Critical couplings of the tail 1/r⁸ + 4/r¹² outside a hard core in four dimensions, from Birman–Schwinger traces

In the continuum in four dimensions, H = −∇² − g v(r) (ħ = 1, mass ½), with v(r) = 1/r⁸ + 4/r¹² outside a hard core at r = 1, where the wavefunction vanishes. Bound states with ℓ = 0 appear at couplings g₁ < g₂ < …. Bound the first two from the sums Tₙ = Σⱼ gⱼ⁻ⁿ, then repeat for ℓ = 1 and for ℓ = 2.

Bounds are rounded outwards (lower ones down, upper ones up). Percentages come from the printed numbers.

At zero energy the decaying radial function is f/r², with f″ − f′/r = −g v f and f(∞) = 1. It fits the core when the Jost function D(g) = f(1) vanishes. In f = Σ(−g)ⁿfₙ, with f₀ = 1, the step from v fₙ to fₙ₊₁ turns r^(−p) into r^(2−p)/((p − 2)p). With D = Σ(−g)ⁿdₙ:

v f₀ = 1/r⁸ + 4/r¹²
f₁ = 1/(48r⁶) + 1/(30r¹⁰)
d₁ = 1/48 + 1/30 = 13/240 ≈ 0.05416667
v f₁ = 1/(48r¹⁴) + 7/(60r¹⁸) + 2/(15r²²)
f₂ = 1/(8064r¹²) + 7/(17280r¹⁶) + 1/(3300r²⁰)
d₂ = 1/8064 + 7/17280 + 1/3300 = 173/207900 ≈ 0.0008321308
d₃ ≈ 5.955802×10⁻⁶, d₄ ≈ 2.458145×10⁻⁸, d₅ ≈ 6.593880×10⁻¹¹, d₆ ≈ 1.241263×10⁻¹³

Decimals are shown rounded, and later steps use unrounded values. D is the determinant Π(1 − g/gⱼ) of a positive kernel, so T₁ = d₁, T₂ = d₁T₁ − 2d₂, and so on by Newton's identities:

T₂ = 169/57600 − 173/103950 = 3379/2661120 ≈ 0.001269766
T₃ = 43927/638668800 − 2249/49896000 + 123623/6918912000 = 23011/553512960 ≈ 0.00004157265
T₄ ≈ 2.251852×10⁻⁶ − 1.056612×10⁻⁶ + 3.226059×10⁻⁷ − 9.832581×10⁻⁸ ≈ 1.419520×10⁻⁶
T₅ ≈ 4.885748×10⁻⁸, T₆ ≈ 1.684433×10⁻⁹

Positivity means Tₙ^(−1/n) < g₁ < Tₙ₋₁/Tₙ. By Bonferroni's inequalities, the first zero of D cut off at order n is a lower bound for odd n and an upper one for even n. A validated node count gives 28.991314 < g₁ < 28.991315, and brackets give each printed bound's relative error, from the middle of that interval.

n | Tₙ^(−1/n) | Tₙ₋₁/Tₙ | zero at order n
1 | 18.4 (37%) | none | 18.4 (37%)
2 | 28.06 (3.2%) | 42.7 (47%) | none
3 | 28.86 (0.45%) | 30.6 (5.5%) | 28.23 (2.6%)
4 | 28.971 (0.070%) | 29.29 (1.0%) | 29.061 (0.24%)
5 | 28.9877 (0.012%) | 29.055 (0.22%) | 28.9875 (0.013%)
6 | 28.99063 (0.0024%) | 29.006 (0.051%) | 28.99147 (0.00054%)

Four traces also define a 2×2 Ritz problem, (T₁ − gT₂)(T₃ − gT₄) = (T₂ − gT₃)², or g² − 324.9552g + 8622.267 = 0. Its roots G₁ ≈ 29.148 and G₂ ≈ 295.81 give g₁ ≤ 29.15, 1.9 times closer than T₃/T₄, and g₂ ≤ 296. Taking G₂⁻⁴ ≈ 1.31×10⁻¹⁰ out of T₄ raises that trace's bound from 28.97107 to g₁ ≥ 28.97174, which removes 3.3% of its error. Taking G₁⁻² ≈ 0.0011770 out of T₂ gives g₂ ≥ 103, which is 19% below the node count's g₂ ≈ 127.27.

For ℓ = 1, the divisor is (p − 2)(p + 2):
v f₀ = 1/r⁸ + 4/r¹²
f₁ = 1/(60r⁶) + 1/(35r¹⁰)
d₁ = 1/60 + 1/35 = 19/420 ≈ 0.04523810
v f₁ = 1/(60r¹⁴) + 2/(21r¹⁸) + 4/(35r²²)
f₂ = 1/(11520r¹²) + 1/(3360r¹⁶) + 1/(4200r²⁰)
d₂ = 1/11520 + 1/3360 + 1/4200 = 251/403200 ≈ 0.0006225198
v f₂ = 1/(11520r²⁰) + 13/(20160r²⁴) + 1/(700r²⁸) + 1/(1050r³²)
f₃ = 1/(4561920r¹⁸) + 1/(887040r²²) + 1/(546000r²⁶) + 1/(1071000r³⁰)
d₃ = 1/4561920 + 1/887040 + 1/546000 + 1/1071000 ≈ 4.111759×10⁻⁶
d₄ ≈ 1.592521×10⁻⁸
T₂ = 361/176400 − 251/201600 = 377/470400 ≈ 0.0008014456
T₃ = 7163/197568000 − 4769/169344000 + 725447/58810752000 ≈ 0.00002042954
T₄ ≈ 9.241934×10⁻⁷ − 4.989158×10⁻⁷ + 1.860082×10⁻⁷ − 6.370082×10⁻⁸ ≈ 5.475850×10⁻⁷
Then g² − 390.7474g + 13114.58 = 0, so 36.762 ≤ g₁ ≤ 37.09 and, from T₂, 116 ≤ g₂ ≤ 354.

For ℓ = 2, the divisor is (p − 2)(p + 4):
v f₀ = 1/r⁸ + 4/r¹²
f₁ = 1/(72r⁶) + 1/(40r¹⁰)
d₁ = 1/72 + 1/40 = 7/180 ≈ 0.03888889
v f₁ = 1/(72r¹⁴) + 29/(360r¹⁸) + 1/(10r²²)
f₂ = 1/(15552r¹²) + 29/(126720r¹⁶) + 1/(5200r²⁰)
d₂ = 1/15552 + 29/126720 + 1/5200 = 107963/222393600 ≈ 0.0004854591
d₃ ≈ 2.981525×10⁻⁶, d₄ ≈ 1.089300×10⁻⁸
T₂ = 49/32400 − 107963/111196800 = 12041/22239360 ≈ 0.0005414275
T₃ = 84287/4003084800 − 755741/40030848000 + 1433667959/160283515392000 ≈ 0.00001112112
T₄ ≈ 4.324881×10⁻⁷ − 2.628409×10⁻⁷ + 1.159482×10⁻⁷ − 4.357202×10⁻⁸ ≈ 2.420234×10⁻⁷
Then g² − 460.7770g + 18935.90 = 0, so 45.086 ≤ g₁ ≤ 45.62 and, from T₂, 128 ≤ g₂ ≤ 416.

In these two cases node counts give g₁ ≈ 36.801 and 45.155, and g₂ ≈ 145.08 and 163.17, so g₂/g₁ goes from 4.39 to 3.94 and 3.61. Bargmann's 1/T₁ now falls short of g₁ by 40% and 43%, and T₂^(−1/2) by 4.0% and 4.8%. Since 45.62 < 103, the first ℓ = 2 level binds before the second ℓ = 0 level.